Relaxation rate of a facilitated spin chain

In equilibrium the sites of an infinite chain independently hold 0 or 1, with probabilities 1/2 and 1/2. Site i is redrawn at rate 1 if at least one of the sets {i + 2}, {i − 2, i − 1}, {i − 2, i + 1} and {i − 1, i + 1} holds only 1's, and is frozen otherwise. Bound the generator's gap Δ.

All bounds are rounded outwards (lower ones down, upper ones up). The percentage width comes from the printed bounds.

Minus the generator is H = Σhᵢ, where hᵢ = g(1 − average over site i), and the rate g depends on the context, which is written with a dot for that site. A site with 11 on its right is always mobile, so that string can spread to free any site, and only constants are invariant.

On 2 free sites (in parentheses) between fixed ones, the nonzero blocks of H are
00(00,01)01 (and 2 more with this spectrum): [[1,−1], [−1,1]]/2, eigenvalues 0, 1
00(00,01,10,11)10 (and 4 more with this spectrum): [[1,0,−1,0], [0,1,0,−1], [−1,0,2,−1], [0,−1,−1,2]]/2, characteristic polynomial x(x − 1)(2x² − 4x + 1), eigenvalues 0, (2 − √2)/2, 1, (2 + √2)/2
00(00,01,10,11)11 (and 6 more with this spectrum): [[2,−1,−1,0], [−1,2,0,−1], [−1,0,2,−1], [0,−1,−1,2]]/2, eigenvalues 0, 1 (×2), 2
01(01,10,11)00: [[1,0,−1], [0,1,−1], [−1,−1,2]]/2, eigenvalues 0, 1/2, 3/2

On 3 free sites, the slowest blocks of H are
00(000,001,010,011,100,101,110,111)01: [[1,−1,0,0,0,0,0,0], [−1,2,0,0,0,−1,0,0], [0,0,1,−1,0,0,0,0], [0,0,−1,2,0,0,0,−1], [0,0,0,0,1,−1,0,0], [0,−1,0,0,−1,3,0,−1], [0,0,0,0,0,0,1,−1], [0,0,0,−1,0,−1,−1,3]]/2, characteristic polynomial x(x − 1)(2x² − 4x + 1)(8x⁴ − 32x³ + 36x² − 12x + 1), eigenvalues 0, 0.125, (2 − √2)/2, 0.364, 1, …
10(000,001,010,011,100,101,110,111)01 (and 1 more with this spectrum): [[1,−1,0,0,0,0,0,0], [−1,2,0,0,0,−1,0,0], [0,0,2,−1,0,0,−1,0], [0,0,−1,2,0,0,0,−1], [0,0,0,0,1,−1,0,0], [0,−1,0,0,−1,3,0,−1], [0,0,−1,0,0,0,2,−1], [0,0,0,−1,0,−1,−1,3]]/2, characteristic polynomial x(x − 1)²(4x² − 8x + 1)(4x³ − 16x² + 17x − 4), eigenvalues 0, (2 − √3)/2, 0.329, 1 (×2), 1.26, …

Upper bounds. A test function Σₓe^(ikx)uₓ gives Δ ≤ f/S, its Dirichlet form over its variance, per site. Below, [w] is 1 where the string w occurs and 0 elsewhere. For u = [000000] at k = 0, f sums probability × rate × |change|² over one direction of each move that contributes: 00000(1→0)01 1/256 × 1/2 × 4; 00000(1→0)11 1/256 × 1/2 × 1; 10000(1→0)01 1/256 × 1/2 × 1; 11(1→0)00000 1/256 × 1/2 × 1. S is the Fourier sum of the covariances at all distances. The best few distinct bounds from each length of string, with k the best multiple of π/2 or π/3 for each u:
u | mean | covariance at distance 0, 1, … | k | S | f | Δ ≤
[0] | 1/2 | 1/4 | 0 | 1/4 | 3/16 | 3/4
[00] | 1/4 | 3/16, 1/16 | 0 | 5/16 | 7/32 | 7/10
[01] | 1/4 | 3/16, −1/16 | π | 5/16 | 9/32 | 9/10
[000] | 1/8 | 7/64, 3/64, 1/64 | 0 | 15/64 | 7/64 | 7/15
[100] | 1/8 | 7/64, −1/64, −1/64 | π/2 | 9/64 | 7/64 | 7/9
[0000] | 1/16 | 15/256, 7/256, 3/256, 1/256 | 0 | 37/256 | 7/128 | 14/37
[00000] | 1/32 | 31/1024, 15/1024, 7/1024, 3/1024, … | 0 | 83/1024 | 7/256 | 28/83
[000000] | 1/64 | 63/4096, 31/4096, 15/4096, 7/4096, … | 0 | 177/4096 | 7/512 | 56/177
Optimizing u on 2, 3, 7, 9 sites (2, 4, 64, 256 parameters, 0.3 s) gives Δ ≤ 0.675, 0.383, 0.210, 0.186 at k = 0.

Lower bounds. Let εₘ be the least nonzero level of m consecutive terms with the worst fixed boundary. Terms more than 2 apart commute, so their products are ≥ 0, and ‖h‖ ≤ 1. Squaring the block and adding its translates, as Knabe did, then gives Δ ≥ (mεₘ − 2²)/(m − 2), which no length below makes positive. More flexibly, a semidefinite program makes Σᵢⱼhᵢhⱼ/(m − |i − j|) − γΣhᵢ/m + Y⊗1 − 1⊗Y ≥ 0 on the block, where Y acts on the excited states of m − 1 terms, within each class of strings that they connect. Over all translates Y cancels and only distant products are missing, so H² ≥ γH and Δ ≥ γ.
m | largest matrix | εₘ ≥ | that boundary | unknowns in Y | γ | seconds
3 | 8 | 0.1254 | 00…01 | 78 | fails (≈ −0.42) | 0.04
4 | 16 | 0.0822 | 11…00 | 410 | fails (≈ −0.059) | 0.09
5 | 32 | 0.0594 | 11…00 | 1834 | 0.0170 | 2
6 | 64 | 0.0470 | 11…00 | 7754 | 0.0174 | 51
7 | 128 | 0.0394 | 11…00 | – | not run | 0.1
8 | 256 | 0.0345 | 11…00 | – | not run | 0.4

What mattered at m = 5. Each version of that inequality is limited by a worst block state (uncertified), whose products at distance 0, 1, … add up to about the best γ, in units of its energy. With Y = 0 it has 6, 10, 25, 32, 27% of its energy on successive terms, whereas Y forces equal shares.
version | % of its energy in the leading contexts | products by distance | γ
Y = 0 | 11·00: 72, 11·10: 7, 10·10: 6, 11·11: 5, the rest: 10 | 1.000, −0.482, −0.891, 0.051, 0.004 | none
no products beyond distance 2 | 00·01: 35, 01·10: 21, 11·00: 20, 10·01: 9, the rest: 15 | 1.000, −0.429, −0.733 | none
full | 11·00: 85, 11·11: 3, 10·11: 3, 10·10: 2, the rest: 7 | 1.0000, −0.6398, −0.4124, 0.0645, 0.0048 | 0.0170

So 0.0174 ≤ Δ ≤ 0.186, a width of 91% of the upper bound.